Frustration among eight commuting Pauli strings on four qubits

Each site has a spin ½ with Pauli matrices X, Y, Z, and a string is a product of these. Using the relations among its commuting terms, find the lowest eigenvalue E₀ of
  (a) H = −3X₁Z₄ − 4Y₂Y₃ + 2X₁X₂Z₃ − 2X₁Z₂X₃ − 3Y₁Y₂X₄ − 5Z₁Y₃Y₄ − 5Y₁Y₃X₄ + 3Z₂X₃Z₄
  (b) H = −X₁Z₄ + Y₂Y₃ − X₁Z₂X₃ − X₁X₂Z₃ + Y₁Y₂X₄ − Y₁Y₃X₄ − Z₂X₃Z₄ − Z₁Z₂Z₃X₄
  (c) H = −Y₁Z₄ − Y₂X₃ + Y₁Z₂Y₃ − 2X₁Y₂X₄ − 2Z₁Y₂Y₄ + 2X₁X₃X₄ − Z₂Y₃Z₄ − X₁X₂Y₃Y₄
  (d) H = −2Z₁X₄ − 2X₂Y₃ − 2Z₁Y₂Z₃ + 2Y₁X₂Z₄ − Y₁Y₃Z₄ − X₁Y₃Y₄ + X₁Y₂X₃Z₄ − X₁Z₂Z₃Z₄

(a) Give each string the sign that H favours: g₁ = X₁Z₄, g₂ = Y₂Y₃, g₃ = −X₁X₂Z₃, g₄ = X₁Z₂X₃, g₅ = Y₁Y₂X₄, g₆ = Z₁Y₃Y₄, g₇ = Y₁Y₃X₄, g₈ = −Z₂X₃Z₄. With the projectors uₖ = (1 − gₖ)/2,
  H = −27 + 6u₁ + 8u₂ + 4u₃ + 4u₄ + 6u₅ + 10u₆ + 10u₇ + 6u₈.

Where a product is −1, at least one factor is −1. Among the frustrated products are
  g₁g₆g₇ = (−Y₁Y₃X₄)(Y₁Y₃X₄) = −1, so u₁ + u₆ + u₇ ≥ 1
  g₂g₃g₄ = (−X₁Z₂X₃)(X₁Z₂X₃) = −1, so u₂ + u₃ + u₄ ≥ 1
With weights 6 and 4 they add up to 6u₁ + 4u₂ + 4u₃ + 4u₄ + 6u₆ + 6u₇ ≥ 10. No coefficient exceeds H's, so E₀ ≥ −27 + 10 = −17.

The strings g₁, g₂, g₃ and g₅ are independent, so some state has g₁ = g₃ = −1, g₂ = g₅ = 1. In it
  g₄ = −g₂g₃ = 1
  g₆ = −g₁g₂g₅ = 1
  g₇ = g₂g₅ = 1
  g₈ = g₁g₂g₃ = 1
It pays for g₁ and g₃, and has energy −27 + 6 + 4 = −17. The bounds meet, so E₀ = −17.

(b) Let g₁ = X₁Z₄, g₂ = −Y₂Y₃, g₃ = X₁Z₂X₃, g₄ = X₁X₂Z₃, g₅ = −Y₁Y₂X₄, g₆ = Y₁Y₃X₄, g₇ = Z₂X₃Z₄, g₈ = Z₁Z₂Z₃X₄. Then
  H = −8 + 2u₁ + 2u₂ + 2u₃ + 2u₄ + 2u₅ + 2u₆ + 2u₇ + 2u₈.

Among the frustrated products are
  g₃g₆g₈ = (−Z₁Z₂Z₃X₄)(Z₁Z₂Z₃X₄) = −1, so u₃ + u₆ + u₈ ≥ 1
  g₁g₂g₄g₇ = (−X₁Y₂Y₃Z₄)(X₁X₂Z₃)(Z₂X₃Z₄) = (−Z₂X₃Z₄)(Z₂X₃Z₄) = −1, so u₁ + u₂ + u₄ + u₇ ≥ 1
With weights 2 and 2 they add up to 2u₁ + 2u₂ + 2u₃ + 2u₄ + 2u₆ + 2u₇ + 2u₈ ≥ 4, so E₀ ≥ −8 + 4 = −4.

The strings g₁, g₂, g₃ and g₅ are independent, so some state has g₁ = g₂ = g₃ = g₅ = 1. In it
  g₄ = −g₂g₃ = −1
  g₆ = g₂g₅ = 1
  g₇ = g₁g₃ = 1
  g₈ = −g₂g₃g₅ = −1
It pays for g₄ and g₈, and has energy −8 + 2 + 2 = −4. The bounds meet, so E₀ = −4.

(c) Let g₁ = Y₁Z₄, g₂ = Y₂X₃, g₃ = −Y₁Z₂Y₃, g₄ = X₁Y₂X₄, g₅ = Z₁Y₂Y₄, g₆ = −X₁X₃X₄, g₇ = Z₂Y₃Z₄, g₈ = X₁X₂Y₃Y₄. Then
  H = −11 + 2u₁ + 2u₂ + 2u₃ + 4u₄ + 4u₅ + 4u₆ + 2u₇ + 2u₈.

Among the frustrated products are
  g₁g₃g₇ = (−Z₂Y₃Z₄)(Z₂Y₃Z₄) = −1, so u₁ + u₃ + u₇ ≥ 1
  g₂g₄g₆ = (X₁X₃X₄)(−X₁X₃X₄) = −1, so u₂ + u₄ + u₆ ≥ 1
With weights 2 and 2 they add up to 2u₁ + 2u₂ + 2u₃ + 2u₄ + 2u₆ + 2u₇ ≥ 4, so E₀ ≥ −11 + 4 = −7.

The strings g₁, g₂, g₃ and g₄ are independent, so some state has g₁ = g₄ = 1, g₂ = g₃ = −1. In it
  g₅ = g₁g₄ = 1
  g₆ = −g₂g₄ = 1
  g₇ = −g₁g₃ = 1
  g₈ = −g₁g₃g₄ = 1
It pays for g₂ and g₃, and has energy −11 + 2 + 2 = −7. The bounds meet, so E₀ = −7.

(d) Let g₁ = Z₁X₄, g₂ = X₂Y₃, g₃ = Z₁Y₂Z₃, g₄ = −Y₁X₂Z₄, g₅ = Y₁Y₃Z₄, g₆ = X₁Y₃Y₄, g₇ = −X₁Y₂X₃Z₄, g₈ = X₁Z₂Z₃Z₄. Then
  H = −12 + 4u₁ + 4u₂ + 4u₃ + 4u₄ + 2u₅ + 2u₆ + 2u₇ + 2u₈.

Among the frustrated products are
  g₁g₅g₆ = (−X₁Y₃Y₄)(X₁Y₃Y₄) = −1, so u₁ + u₅ + u₆ ≥ 1
  g₂g₇g₈ = (−X₁Z₂Z₃Z₄)(X₁Z₂Z₃Z₄) = −1, so u₂ + u₇ + u₈ ≥ 1
With weights 2 and 2 they add up to 2u₁ + 2u₂ + 2u₅ + 2u₆ + 2u₇ + 2u₈ ≥ 4, so E₀ ≥ −12 + 4 = −8.

The strings g₁, g₂, g₃ and g₄ are independent, so some state has g₁ = g₂ = g₃ = g₄ = 1. In it
  g₅ = −g₂g₄ = −1
  g₆ = g₁g₂g₄ = 1
  g₇ = −g₂g₃g₄ = −1
  g₈ = g₃g₄ = 1
It pays for g₅ and g₇, and has energy −12 + 2 + 2 = −8. The bounds meet, so E₀ = −8.